Seven quantum particles joined as a network of 15 bonds: bounds from springs

Seven distinguishable particles of mass 1 move in the three-dimensional continuum at zero total momentum. They are bonded along 12, 14, 15, 16, 24, 25, 26, 34, 35, 36, 37, 45, 47, 57, 67, and H = Σpᵢ²/2mᵢ + Σ_bonds v(r), with ħ = 1. Bound the ground-state energy E for v = ln r and v = r^(3/2).

Bounds are rounded outwards (lower ones down, upper ones up), and the constants in their formulas in the safe direction. Percentages come from the printed numbers.

If the kinetic energy is at least Σap², with each p conjugate to its bond, then E is at least the sum of the lowest levels e(a) of ap² + v. The naive split divides each particle's 1/2m equally among its bonds. Any springs kr²/2 on the bonds give a split that wastes nothing: if their ground state has ⟨r²⟩ = (3/2)D on a bond, then a = kD²/2 and p = Σₗ⟨rₗ·r⟩pₗ/⟨r²⟩ (optimized Hall–Post). In the tables D, a and e are rounded down in turn, and sums count each bond of a row. For k = 1 the normal modes' z = ω² solve (z − 3)(z − 4)(z − 5)²(z − 6)(z − 7) = 0, and are 3, 4, 5, 5, 6, 7, so Σω = ΣD ≈ 13.30.
bonds | naive a | D | a
12, 37 | 1/8 + 1/8 = 1/4 | 0.894427 | 0.399999
14, 15, 24, 25, 34, 35, 47, 57 | 1/8 + 1/10 = 9/40 | 0.875881 | 0.383583
16, 26, 36, 67 | 1/8 + 1/8 = 1/4 | 0.921756 | 0.424817
45 | 1/10 + 1/10 = 1/5 | 0.816496 | 0.333332

For v = ln r, scaling gives e(a) ≥ 1.04433 + (ln a)/2. The best springs obey k ∝ 1/D, solved by iteration (0.06 s) and rounded.
bond | naive e | e at k = 1 | tuned k | D | a | e
12 (×2) | 0.3511 | 0.58618 | 0.89 | 0.94596 | 0.39820 | 0.58392
14 (×8) | 0.2985 | 0.56523 | 0.92 | 0.91556 | 0.38559 | 0.56783
16 (×4) | 0.3511 | 0.61628 | 0.85 | 0.98939 | 0.41602 | 0.60581
45 | 0.2396 | 0.49502 | 1 | 0.83918 | 0.35211 | 0.52242
Summing over bonds gives E ≥ 4.7342 (naive), 8.65434 (k = 1) and 8.65614 (tuned k). Parabolas α + 0.627 kr²/2 that touch v lie above it, so envelope theory gives Σα + (3/2)Σω ≤ −3.2238 + 18.9383 × √0.627, and E ≤ 11.7722. A Gaussian with variances sD has ⟨H⟩ ≤ 4.7346/s + 7.5 ln s + 4.9549, so E ≤ 9.0049 at s = 0.631. Write it as exp(−ρ²/4s). Any function of this hyperradius ρ sees at most −1.0522∇² + 15 ln ρ − 16.298 in 18 dimensions, the operator that reproduces those terms, so E ≤ 8.9368.
Thus 8.65614 ≤ E ≤ 8.9368. Relative to ⟨T⟩ = 7.5, the three splits fall short by 56%, 3.8% and 3.7%, and the envelope misses by 38%. Tuning the springs closes under 1% of the gap left at k = 1.

For v = r^(3/2), scaling gives e(a) ≥ 2.70809 a^(3/7). The best springs obey k ∝ 1/D^(1/4), solved by iteration (0.08 s) and rounded.
bond | naive e | e at k = 1 | tuned k | D | a | e
12 (×2) | 1.494 | 1.828592 | 0.98 | 0.904431 | 0.400817 | 1.830194
14 (×8) | 1.428 | 1.796044 | 0.98 | 0.884568 | 0.383405 | 1.795687
16 (×4) | 1.494 | 1.876381 | 0.97 | 0.934444 | 0.423495 | 1.873876
45 | 1.358 | 1.691148 | 1 | 0.821994 | 0.337837 | 1.700906
Summing over bonds gives E ≥ 21.746 (naive), 27.222208 (k = 1) and 27.222294 (tuned k). Parabolas α + 1.5 kr²/2 that touch v lie above it, so envelope theory gives Σα + (3/2)Σω ≤ 4.002 + 19.734 × √1.5, and E ≤ 28.172. A Gaussian with variances sD has ⟨H⟩ ≤ 4.93326/s + 29.7074 s^(3/4), so E ≤ 27.245 at s = 0.423. Functions of its hyperradius see at most −1.09628∇² + 3.43472 ρ^(3/2) in 18 dimensions, so E ≤ 27.240.
Thus 27.222294 ≤ E ≤ 27.240. Relative to the best upper bound, the three splits fall short by 20%, 0.065% and 0.065%, and the envelope misses by 3.4%. Tuning the springs closes under 1% of the gap left at k = 1.